Effective mass along ∇x from the ground state's density, in a hexagonal lattice with plane group p6mm

In the infinite continuum, H = −∇² + (∇²√ρ)/√ρ has ground state √ρ, where

ρ = 1 − 0.3 C₁
C₁ = cos x + cos y + cos(x − y)

The coordinates are the phases of the reciprocal basis vectors, in which ∇² = ∂x² + ∂x∂y + ∂y². For small k along ∇x the lowest band is φ|k|². Bound φ = m/m*, which is also a mean-field condensate's superfluid fraction at this density.

Bounds are rounded outwards (lower ones down, upper ones up). Percentages come from the printed numbers.

For periodic u, the state √ρ exp(iκ(x + u)) has energy κ²J, where J = ⟨ρ|∇(x + u)|²⟩ is a mean over the cell. The best u is exact to order κ², so φ = min J. Subdivision and a term-by-term estimate prove 0.1 ≤ ρ ≤ 1.46, so φ ≥ 0.1. By Cauchy–Schwarz, any conserved current also gives a lower bound. A uniform one gives φ ≥ 1/⟨1/ρ⟩ ≥ 0.72. At fixed x, ρ averages to 1 − 0.3 cos x, so the best u(x) gives the harmonic mean of that, φ ≤ 0.954.

Any u has a residual r = ∇·ρ∇(x + u), and correcting it would lower J by exactly ⟨r (−∇·ρ∇)⁻¹ r⟩. Replacing ρ there by its extremes puts the minimum between J − R/0.1 and J − R/1.46, where R = ⟨r (−∇²)⁻¹ r⟩. These five waves are needed, with −∇²f = tf:

wave | t | mean square
f₁ = sin x | 1 | 1/2
f₂ = sin y + sin(x − y) | 1 | 1
f₃ = sin(2x − y) + sin(x + y) | 3 | 1
f₄ = sin 2x | 4 | 1/2
f₅ = sin 2y + sin(2x − 2y) | 4 | 1

∇x·∇C₁ = −f₁ − 0.5 f₂. So u = 0 has r = 0.3 f₁ + 0.15 f₂ and R = 0.3²×(1/2)/1 + 0.15²×1/1 ≈ 0.06750, giving 0.325 ≤ φ ≤ 0.954, which gains nothing from below. Next vary u in f₁ and f₂.

−∇·(C₁∇f₁) = (1/4) f₂ + (3/4) f₃ + f₄
−∇·(C₁∇f₂) = (1/2) f₁ − (1/4) f₂ + (3/4) f₃ + f₅

With coefficients c₁ and c₂, J = 1 − 0.3 c₁ − 0.3 c₂ + 0.5 c₁² − 0.15 c₁c₂ + 1.075 c₂². Near its minimum, u = 0.32 f₁ + 0.16 f₂ has J ≈ 0.9270 and
r = 0.004 f₁ + 0.002 f₂ + 0.108 f₃ + 0.096 f₄ + 0.048 f₅.
Then R ≈ 0.00563 (its largest parts being 69% from f₃, 20% from f₄ and 10% from f₅), so 0.870 ≤ φ ≤ 0.924. The best u has the symmetry of ∇x·∇ρ, and all such waves up to a cutoff give:

symmetrized waves in u | J ≤ | φ ≥ | φ ≤ | width/(1 − φ) | time
2 with t ≤ 1 | 0.928 | 0.869 | 0.924 | 66% | 1 ms
5 with t ≤ 4 | 0.9189 | 0.9089 | 0.9182 | 11% | 1 ms
11 with t ≤ 12 | 0.9172 | 0.9152 | 0.9171 | 2.3% | 6 ms
25 with t ≤ 27 | 0.91683 | 0.91668 | 0.91682 | 0.17% | 1 ms
57 with t ≤ 61 | 0.9167939 | 0.9167904 | 0.9167937 | 0.0040% | 10 ms
127 with t ≤ 133 | 0.91679308 | 0.91679305 | 0.91679308 | 3.6×10⁻⁵% | 6 ms

So 1.09075866 ≤ m*/m ≤ 1.09075871. Second order in ρ − 1 gives 1 − 0.06750, which is provably too high, by about 19% of 1 − φ.

Changing the modulation gives:

ρ | second order | certified φ
1 − 0.15 C₁ | 0.9831 | [0.9820, 0.9821]
1 + 0.15 C₁ | 0.9831 | [0.9834, 0.9835]